At which order in the interaction does each density-matrix bound fail? Hydrogen peroxide (HOOH), (10e, 8o)

The model geometry is C2, with these bond lengths in Å: O1–O2 1.42; O1–H1, O2–H2 0.97. Angle: H1–O1–O2 101°. Dihedral: H1–O1–O2–H2 −117°. H is the Coulomb Hamiltonian of 10 electrons in the 8 active orbitals of a ¹A CASSCF/def2-SVP solution, with 4 inner orbitals (2 a, 2 b) kept full. The orbitals listed are the canonical Hartree–Fock orbitals of this H. This finite model is defined by its integrals in double precision, and its lower bounds say nothing about the continuum.

Orbitals (C2 labels; main atomic weights):
1 (a): mainly s; O 2s 79%, H 1s 12%
2 (b): mixed; O 2s 70%, H 1s 17%
3 (a): σ(O–O, O–H); O 2p 79%, H 1s 20%
4 (b): σ(O–H); O 2p 76%, H 1s 13%
5 (a): σ(O1–O2); O 2p 88%, O 2s 10%
6 (b): σ*(O1–O2); O 2p 86%, O 2s 11%
7 (a): σ*(O–H); H 1s 57%, O 2p 23%, non-valence 11%
8 (b): σ*(O–H); H 1s 63%, O 2p 21%

The determinant Φ with occupations |22222000⟩ lies at −150.6490 hartree. E is H's lowest singlet eigenvalue, in millihartree (mEh) from there, and −E will be called the correlation energy. Now let F be Φ's Fock operator and H(λ) = F + λ(H − F), with integrals again in double precision. E(λ) is its lowest singlet eigenvalue minus ⟨Φ|H(λ)|Φ⟩. How do the lower bounds on E(λ)/λ² depend on λ?

Energy bounds are rounded outwards (lower ones down, upper ones up). The gaps and percentages that follow come from the printed numbers.

⟨H⟩ is linear in the one- and two-electron density matrices (the moments), so its minimum under conditions that every state obeys is a lower bound, here certified in interval arithmetic. The minimizing moments are called the optimum. With annihilators a, occupations n = a†a and their total N, ⟨B†B⟩ ≥ 0 for any linear combination B of monomials aa (D), a†a† (Q) or a†a (G). For aaa (T1) or a†aa (T2), the three-electron terms cancel in ⟨B†B + BB†⟩ ≥ 0. The moments are spin-invariant, and obey the sum rules ⟨X(N − 10)⟩ = ⟨XS_z⟩ = 0 for X = 1 or a†a.

The orbital energies are −1496, −1196, −690, −669, −561, 414, 725, 737 mEh. As λ → 0, E/λ² tends to the MP2 energy. In it, moving electrons i,j → a,b gives −c(x² + y² − xy)/Δ, with the repulsion integrals x = (i,a|j,b) and y = (i,b|j,a), the rise Δ in orbital energies, and c = 1, 2 or 4 orderings of the indices. The largest terms are:
3,5 → 6,6: (3,6|5,6) = −91, so −2×91²/2079 = −8.0
5,5 → 6,6: (5,6|5,6) = 112, so −112²/1950 = −6.4
3,3 → 6,6: (3,6|3,6) = 120, so −120²/2208 = −6.5
3,4 → 7,8: (3,7|4,8) = −67 and (3,8|4,7) = −62, so −4×(67² + 62² − 67×62)/2821 = −5.9
3,5 → 6,8: (3,6|5,8) = 25 and (3,8|5,6) = −36, so −4×(25² + 36² + 25×36)/2402 = −4.7
2,3 → 7,8: (2,7|3,8) = 49 and (2,8|3,7) = 50, so −4×(49² + 50² − 49×50)/3348 = −2.9
3,4 → 6,7: (3,6|4,7) = −45 and (3,7|4,6) = −4, so −4×(45² + 4² − 45×4)/2498 = −3.0
From unrounded integrals, all terms add up to −80.25 (uncertified).

Bounds on E/λ², from above by the numerically exact full-CI state Ψ, with each gap as a share of that correlation energy. Pauli caps each spin orbital at one electron, and – was not solved.
λ | weight of Φ | upper | D+Pauli | DQ | DG | DQG | DQG+T1 | DQG+T1+T2
1/32 | 0.99997 | −80.832 | −171755 (212384%) | −266.0 (229%) | −91.02 (13%) | −83.71 (3.6%) | −82.020 (1.5%) | –
1/16 | 0.99988 | −81.422 | −87643 (107540%) | −267.2 (228%) | −91.77 (13%) | −84.33 (3.6%) | −82.616 (1.5%) | –
1/8 | 0.9995 | −82.6310 | −45657 (55154%) | −269.6 (226%) | −93.33 (13%) | −85.60 (3.6%) | −83.848 (1.5%) | −82.6318 (0.00097%)
1/4 | 0.9979 | −85.1788 | −24714 (28914%) | −274.9 (223%) | −96.72 (14%) | −88.34 (3.7%) | −86.480 (1.5%) | −85.1839 (0.0060%)
1/2 | 0.9902 | −90.8859 | −14074 (15385%) | −287.2 (216%) | −104.90 (15%) | −94.65 (4.1%) | −92.538 (1.8%) | −90.9213 (0.039%)
1 | 0.946 | −105.894 | −8215 (7658%) | −365 (245%) | −129.8 (23%) | −111.90 (5.7%) | −109.28 (3.2%) | −106.176 (0.27%)
2 | 0.374 | −178.849 | −4788 (2577%) | −1128 (531%) | −258.0 (44%) | −194.27 (8.6%) | −188.47 (5.4%) | −180.560 (0.96%)
−1/2 | 0.9939 | −72.0925 | −20654 (28549%) | −270.9 (276%) | −80.79 (12%) | −75.23 (4.4%) | −73.808 (2.4%) | −72.1027 (0.014%)
−1 | 0.980 | −65.5355 | −11307 (17153%) | −307 (368%) | −74.37 (13%) | −69.69 (6.3%) | −68.44 (4.4%) | −65.6088 (0.11%)
seconds at λ = 1 | – | – | 0.2 | 0.2 | 0.3 | 0.4 | 0.9 | 6.7

If a gap in E goes as λᵖ, then doubling λ multiplies the gap in E/λ² by 2ᵖ⁻².
conditions | λ | p
D+Pauli | 1/32 to 1/16 | 2 + log₂(87561.578/171674.168) = 1.0
DQ | 1/32 to 1/16 | 2 + log₂(185.778/185.168) = 2.0
DG | 1/32 to 1/16 | 2 + log₂(10.348/10.188) = 2.0
DQG | 1/32 to 1/16 | 2 + log₂(2.908/2.878) = 2.0
DQG+T1 | 1/32 to 1/16 | 2 + log₂(1.194/1.188) = 2.0
DQG+T1+T2 | 1/4 to 1/2 | 2 + log₂(0.0354/0.0051) = 4.8
To judge by these couplings: D+Pauli fails already at first order; DQ, DG, DQG and DQG+T1 get the second-order (MP2) term wrong; DQG+T1+T2 has an error that falls much faster than λ².

An eigenvalue is the least value of a condition's mean square over B with coefficients of norm 1. These are uncertified, like the moments below (– if above −10⁻⁵).
λ | 1/8 | 1/4 | 1/2 | 1 | 2 | −1/2 | −1
G at the DQ optimum | −0.0046 | −0.019 | −0.078 | −0.71 | −1.9 | −0.098 | −0.32
T1 at the DQG optimum | −0.00004 | −0.00016 | −0.00068 | −0.0031 | −0.060 | −0.00042 | −0.0015
T2 at the DQG optimum | −0.00006 | −0.00026 | −0.0012 | −0.0059 | −0.076 | −0.00077 | −0.0028

At λ = 1/4, the DQ optimum violates G, for example on orbitals 7, 8 [σ*(O–H)]. Take B₁ = a†₇↑a₈↑ and B₂ = a†₈↓a₇↓.
rounded mean of | Ψ | DQ
B₁†B₁ = (1−n₇↑)n₈↑ = n₈↑ − n₇↑n₈↑ | 0.0005 | −0.0001
B₂†B₂ = n₇↓(1−n₈↓) = n₇↓ − n₇↓n₈↓ | 0.0005 | −0.0001
B₁†B₂ = a†₈↑a₇↑a†₈↓a₇↓ = a†₈↑a†₈↓a₇↓a₇↑ | 0.0002 | 0.0019
The last column's −0.0001 for B₁ is already impossible, and the cross term makes it worse. For B = B₁ − B₂, ⟨B†B⟩ = −0.0001 − 0.0001 − 2×0.0019 = −0.0040, against 0.0006 in Ψ.

At λ = 1/4, the DQG optimum violates T1, for example on orbitals 2 [mixed] and 7, 8 [σ*(O–H)]. Take B₁ = a₇↓a₇↑a₂↑ and B₂ = a₈↓a₈↑a₂↑ (braces are anticommutators).
rounded mean of | Ψ | DQG
{B₁†, B₁} = n₂↑n₇↑n₇↓ + (1−n₂↑)(1−n₇↑)(1−n₇↓) = 1 − n₂↑ − n₇↑ − n₇↓ + n₂↑n₇↑ + n₂↑n₇↓ + n₇↑n₇↓ | 0.000217 | 0.000158
{B₂†, B₂} = n₂↑n₈↑n₈↓ + (1−n₂↑)(1−n₈↑)(1−n₈↓) | 0.000255 | 0.000155
{B₁†, B₂} = [n₂↑ + (1−n₂↑)]a†₇↑a†₇↓a₈↓a₈↑ = a†₇↑a†₇↓a₈↓a₈↑ | 0.000181 | 0.000182
In the last column the cross term's size exceeds the Cauchy–Schwarz limit √(0.000158×0.000155) = 0.000156. For B = B₁ − B₂, ⟨B†B + BB†⟩ = 0.000158 + 0.000155 − 2×0.000182 = −0.000051, against 0.000110 in Ψ.

At λ = 1/4, the DQG optimum violates T2, for example on orbitals 3 [σ(O–O, O–H)], 5 [σ(O1–O2)], 6 [σ*(O1–O2)] and 7, 8 [σ*(O–H)]. Take B₁ = a†₃↓a₇↑a₅↑, B₂ = a†₇↓a₈↑a₆↑ and B₃ = a†₈↓a₇↑a₆↑, with {B₁†, B₂} = 0.
rounded mean of | Ψ | DQG
{B₁†, B₁} = (1−n₃↓)n₅↑n₇↑ + n₃↓(1−n₅↑)(1−n₇↑) = n₃↓ − n₃↓n₅↑ − n₃↓n₇↑ + n₅↑n₇↑ | 0.000534 | 0.000569
{B₂†, B₂} = n₆↑(1−n₇↓)n₈↑ + (1−n₆↑)n₇↓(1−n₈↑) | 0.000278 | 0.000236
{B₃†, B₃} = n₆↑n₇↑(1−n₈↓) + (1−n₆↑)(1−n₇↑)n₈↓ | 0.000275 | 0.000164
{B₁†, B₃} = [n₇↑ + (1−n₇↑)]a†₅↑a†₈↓a₆↑a₃↓ = a†₅↑a†₈↓a₆↑a₃↓ | 0.000180 | 0.000207
{B₂†, B₃} = −[n₆↑ + (1−n₆↑)]a†₈↑a†₈↓a₇↓a₇↑ = −a†₈↑a†₈↓a₇↓a₇↑ | −0.000181 | −0.000182
For B = B₁ − 2B₂ − 3B₃, the last column gives ⟨B†B + BB†⟩ = 0.000569 + 4×0.000236 + 9×0.000164 − 6×0.000207 − 12×0.000182 = −0.000437, against 0.000869 in Ψ.

At λ = 2, the DQG optimum violates T2, for example on orbitals 6 [σ*(O1–O2)] and 7, 8 [σ*(O–H)]. Take B₁ = a†₇↓a₈↑a₆↑ and B₂ = a†₈↓a₇↑a₆↑.
rounded mean of | Ψ | DQG
{B₁†, B₁} = n₆↑(1−n₇↓)n₈↑ + (1−n₆↑)n₇↓(1−n₈↑) = n₇↓ − n₆↑n₇↓ + n₆↑n₈↑ − n₇↓n₈↑ | 0.057 | 0.048
{B₂†, B₂} = n₆↑n₇↑(1−n₈↓) + (1−n₆↑)(1−n₇↑)n₈↓ | 0.057 | 0.027
{B₁†, B₂} = −[n₆↑ + (1−n₆↑)]a†₈↑a†₈↓a₇↓a₇↑ = −a†₈↑a†₈↓a₇↓a₇↑ | −0.047 | −0.059
In the last column the cross term's size exceeds the Cauchy–Schwarz limit √(0.048×0.027) = 0.036. For B = B₁ + B₂, ⟨B†B + BB†⟩ = 0.048 + 0.027 − 2×0.059 = −0.043, against 0.020 in Ψ.

At λ = −1, the DG optimum violates Q, for example on orbitals 3 [σ(O–O, O–H)], 5 [σ(O1–O2)] and 6 [σ*(O1–O2)]. Take B₁ = a†₅↑a†₆↑ and B₂ = a†₃↑a†₆↑.
rounded mean of | Ψ | DG
B₁†B₁ = (1−n₅↑)(1−n₆↑) = 1 − n₅↑ − n₆↑ + n₅↑n₆↑ | 0.0011 | 0.0015
B₂†B₂ = (1−n₃↑)(1−n₆↑) = 1 − n₃↑ − n₆↑ + n₃↑n₆↑ | 0.0024 | 0.0015
B₁†B₂ = −(1 − n₆↑)a†₃↑a₅↑ | 0.0015 | 0.0026
In the last column the cross term's size exceeds the Cauchy–Schwarz limit √(0.0015×0.0015) = 0.0015. For B = B₁ − B₂, ⟨B†B⟩ = 0.0015 + 0.0015 − 2×0.0026 = −0.0022, against 0.0005 in Ψ.

The DQ gap is 11 times the DG gap with repulsion (λ = 1), and 27 times it with attraction (λ = −1).